Ising model on the two-sublattice honeycomb lattice, with J₁, J₂ and Y

The infinite two-sublattice honeycomb lattice consists of the integer points (x, y) with x − y ≡ 1 (type A) or 2 (type B) mod 3, with metric R² = x² + xy + y². Each site has a spin σ = ±1, and H = Σ J σᵢσⱼ + Σ Y σᵢσⱼσₖσₗ, counting each pair once, with couplings labelled by symmetry class. Y acts on every image of the 4-site cluster (1,0), (2,0), (0,1), (0,2) (3 per site).

class | R² | example | pairs per site
1 | 1 | (1,0) to (0,1), A–B | 3/2
2 | 3 | (1,0) to (0,2), A–A | 3/2

Bound the ground-state energy per site, E₀, for (J₁, J₂, Y) = (−3, 1, 1), (3, 3, 1), (3, 3, −1) and (4, −1, 2).

With spatial averages C = ⟨σᵢσⱼ⟩ and U = ⟨σᵢσⱼσₖσₗ⟩, the energy per site is E = (3/2)J₁C₁ + (3/2)J₂C₂ + 3YU. An inequality that holds in every state of a small cluster can be averaged over all the cluster's symmetry images. That makes it a linear constraint on these moments in any configuration, periodic or not. Below, a, b, c, … are the values on a cluster's sites, in order, and brackets give the classes of their pairs. Each step adds a constraint that the last optimum violates, and minimizes E again. The steps were picked from a wider search, with the final certificate known.

For (−3, 1, 1), E = −(9/2)C₁ + (3/2)C₂ + 3U. Term by term, E ≥ −9 at the moments (C₁, C₂, U) = (1, −1, −1).
On the triangle a (1,0), b (0,1), c (0,2) [ab, bc in class 1; ac in 2], ⟨(a−b+c)²⟩ = 3 − 4C₁ + 2C₂ ≥ 1, as the sum is odd, so L₁ = 1 − 2C₁ + C₂ ≥ 0. It was −2 at the last optimum; now linear programming gives E ≥ −6 at (1, 1, −1).
On the 4-site cluster a (1,0), b (2,0), c (0,1), d (0,2), add these lines, whose means follow the arrows:
  −(ab + cd) → −2C₁
  abcd → U
Over 2⁴ states the least sum is −1, so L₂ = 1 − 2C₁ + U ≥ 0. It was −2; now E ≥ −9/2 at (0, −1, −1).
On (1,0), (−1,1), (0,2) [all pairs in class 2], (a+b+c)² ≥ 1 gives L₃ = 1 + 3C₂ ≥ 0. It was −2; now E ≥ −7/2 at (0, −1/3, −1).
On a (1,0), b (2,0), c (0,1), d (2,1), e (0,2), add:
  de → C₂
  abcd + abce → 2U
Over 2⁵ states the least sum is −1, so L₄ = 1 + C₂ + 2U ≥ 0. It was −4/3; now E ≥ −3 at (1/3, −1/3, −1/3).
The certificate is E + 3 = (9/4)L₂ + (3/8)L₃ + (3/8)L₄, in which no term is negative. From above, a search of periodic cells suggests σ = −1 only where x − y ≡ 1, 2 mod 6 (4-site cell). Per cell 2 of 6 and 4 of 6 pairs are antiparallel, which matches the optimum, so E₀ = −3.
Relative to the ordering energy (a uniformly random configuration’s energy minus this one’s), 3, the gap went 200%, 100%, 50%, 17%, 0, and dropping one constraint reopens it to 100% (L₂) or 17% (L₄). Dropping just L₃ costs nothing. For general couplings the multipliers are −3J₁/4 on L₂, (4J₂ − J₁ − 4Y)/8 on L₃ and (3J₁ + 12Y)/8 on L₄. Varying Y alone, the proof holds for 3/4 ≤ Y ≤ 7/4.

For (3, 3, 1), E = (9/2)C₁ + (9/2)C₂ + 3U. With L₁ to L₄, E ≥ −7 at (−1, −1/3, −1/3).
On the sites of L₁, (a+b+c)² ≥ 1 gives L₅ = 1 + 2C₁ + C₂ ≥ 0. It was −4/3; now E ≥ −4 at (−1/3, −1/3, −1/3).
The certificate is E + 4 = (1/4)L₃ + (3/2)L₄ + (9/4)L₅. Take σ = −1 only where x + y ≡ 0 mod 2 (4-site cell). Per cell 4 of 6 and 4 of 6 pairs are antiparallel, which matches the optimum, so E₀ = −4.
Relative to the ordering energy, 4, the gap went 75%, 0, and dropping one constraint reopens it to 13% (L₃), 50% (L₄) or 75% (L₅). For general couplings the multipliers are (2J₂ − J₁ − 2Y)/4 on L₃, 3Y/2 on L₄ and 3J₁/4 on L₅. Varying J₂ alone, the proof holds for J₂ ≥ 5/2.

For (3, 3, −1), E = (9/2)C₁ + (9/2)C₂ − 3U. With L₁ to L₅, E ≥ −6 at (−1/3, −1/3, 1).
On the sites of L₄, add:
  de → C₂
  −(abcd + abce) → −2U
Over 2⁵ states the least sum is −1, so L₆ = 1 + C₂ − 2U ≥ 0. It was −4/3; now E ≥ −4 at (−1/3, −1/3, 1/3).
The certificate is E + 4 = (1/4)L₃ + (9/4)L₅ + (3/2)L₆. Take σ = −1 only where 4x − y ≡ 1, 2, 4, 11 mod 12 (8-site cell). Per cell 8 of 12 and 8 of 12 pairs are antiparallel, which matches the optimum, so E₀ = −4.
Relative to the ordering energy, 4, the gap went 50%, 0, and dropping one constraint reopens it to 13% (L₃), 75% (L₅) or 50% (L₆). The simpler choice of σ = +1 on type A and σ = −1 on type B has moments (−1, 1, 1), so the certificate's nonzero term is L₃ = 4, and it lies (1/4)·4 = 1 above the lower bound.

For (4, −1, 2), E = 6C₁ − (3/2)C₂ + 6U. With L₁ to L₆, E ≥ −27/2 at (−1, 1, −1).
On the sites of L₂, add:
  ab + cd → 2C₁
  abcd → U
Over 2⁴ states the least sum is −1, so L₇ = 1 + 2C₁ + U ≥ 0. It was −2; now E ≥ −15/2 at (0, 1, −1).
On a (1,0), b (2,0), c (0,1), d (0,2), e (1,2), add:
  −2ad → −2C₂
  2be − (bc + ce) → 0, in a further class 2′, with R² = 3
  3(abcd + acde) → 6U
Over 2⁵ states the least sum is −4, so L₈ = 2 − C₂ + 3U ≥ 0. It was −2; now E ≥ −11/2 at (−1/3, 1, −1/3).
The certificate is E + 11/2 = 3L₇ + L₈ + (1/2)(1 − C₂). Take σ = −1 only at (2,0), (0,1), with periods (3,0), (0,3) (6-site √3×√3 cell). Per cell 6 of 9 and 0 of 9 pairs are antiparallel, which matches the optimum, so E₀ = −11/2.
Relative to the ordering energy, 11/2, the gap went 145%, 36%, 0, and dropping one constraint reopens it to 73% (L₇) or 36% (L₈). As U = −1/3 + (1/3)L₈ − (1/3)(1 − C₂), any configuration within ε of E₀ has −1/3 − (2/3)ε ≤ U ≤ −1/3 + (1/3)ε.

The searches whose results were kept took 0.8 s.